Two strictly correlated electrons in a dome-shaped cloud with a dome-shaped core

In continuous three-dimensional space, two electrons have a density ρ that is the sum of a part ∝ (1 − r²/4)^(3/2) for r < 2, holding 1.5, and a part ∝ √(1 − r²/16) for r < 4, holding 0.5. Pairs at distance d repel with w = exp(−d/2)/d. V is the least mean repulsion of any plan, a joint distribution of the two positions with density ρ.

Bounds on the repulsion are rounded outwards (lower ones down, upper ones up). Gaps come from the printed numbers.

The distance is at most r₁ + r₂, with equality on opposite sides of the centre. Its mean is therefore at most ∫rρ ≈ 1.5·1.164 + 0.5·2.716 = 3.104, and as w is falling and convex, V ≥ w(∫rρ) ≥ 0.0682. Convexity also makes it best to match small radii with large ones, since swapping partners brings two distances closer together whenever one pair has both larger radii. With N(r) the mean number within r, the optimal plan has N(r₁) = t and N(r₂) = 2 − t, for t uniform in (0, 1). The two radii meet at r = 1.34.

To bound its energy, cut t into K equal slices. Since w is convex, a pair's mean repulsion in a slice is at least w at its mean distance (Jensen), and at most the chord of w there, drawn across all distances that the positions' ranges allow (w at the least, if they are unbounded). For K = 5, with the chords from unrounded radii:
t | inner radius | outer radius | mean distance | repulsion ≥ | ≤
0 to 0.2 | 0 to 0.701 | 3.04 to 4.00 | 0.519 + 3.47 | 0.0341 | 0.0425
0.2 to 0.4 | 0.701 to 0.907 | 2.02 to 3.04 | 0.8101 + 2.575 | 0.0543 | 0.0624
0.4 to 0.6 | 0.907 to 1.07 | 1.65 to 2.02 | 0.9887 + 1.776 | 0.0907 | 0.0934
0.6 to 0.8 | 1.07 to 1.21 | 1.48 to 1.65 | 1.14 + 1.56 | 0.0960 | 0.0971
0.8 to 1 | 1.21 to 1.34 | 1.34 to 1.48 | 1.275 + 1.412 | 0.0971 | 0.0981

Averaging over the slices, with the last upper bound standing for V in gap/V:
K | V ≥ | V ≤ | gap/V | time
1 | 0.0682 | 0.2188 | 201% | <0.01 s
2 | 0.0726 | 0.1098 | 50% | <0.01 s
5 | 0.07444 | 0.07870 | 5.7% | 0.01 s
20 | 0.074765 | 0.075036 | 0.36% | 0.04 s
100 | 0.0747862 | 0.0747983 | 0.016% | 0.2 s
500 | 0.07478714 | 0.07478775 | 0.00082% | 1 s

The dual certificate is the Kantorovich potential u, with u′(r) = w′(r + f), where f is the partner's radius, and u(∞) = 0. Then u(r₁) + u(r₂) − w(d) is greatest on the plan, where it equals 0.2208, so V = ∫ρu − 0.2208. Uncertified values:
r | N(r) | f | w(r + f) | u(r) | u(f)
0.25 | 0.010 | 3.894 | 0.0304 | 0.2149 | 0.0363
0.43 | 0.050 | 3.676 | 0.0313 | 0.2108 | 0.0412
0.63 | 0.149 | 3.255 | 0.0369 | 0.2058 | 0.0519
0.81 | 0.297 | 2.611 | 0.0528 | 0.1998 | 0.0739
0.95 | 0.451 | 1.838 | 0.0890 | 0.1916 | 0.1182
1.1 | 0.647 | 1.605 | 0.0956 | 0.1795 | 0.1369
1.2 | 0.790 | 1.4904 | 0.0968 | 0.1711 | 0.1465
1.3 | 0.938 | 1.385 | 0.0973 | 0.1626 | 0.1554
1.4 | 1.084 | 1.285 | 0.0973 | 0.1542 | 0.1639
1.6 | 1.347 | 1.104 | 0.0957 | 0.1373 | 0.1791
2 | 1.598 | 0.909 | 0.0803 | 0.1065 | 0.1946
3.2 | 1.838 | 0.650 | 0.0379 | 0.0535 | 0.2052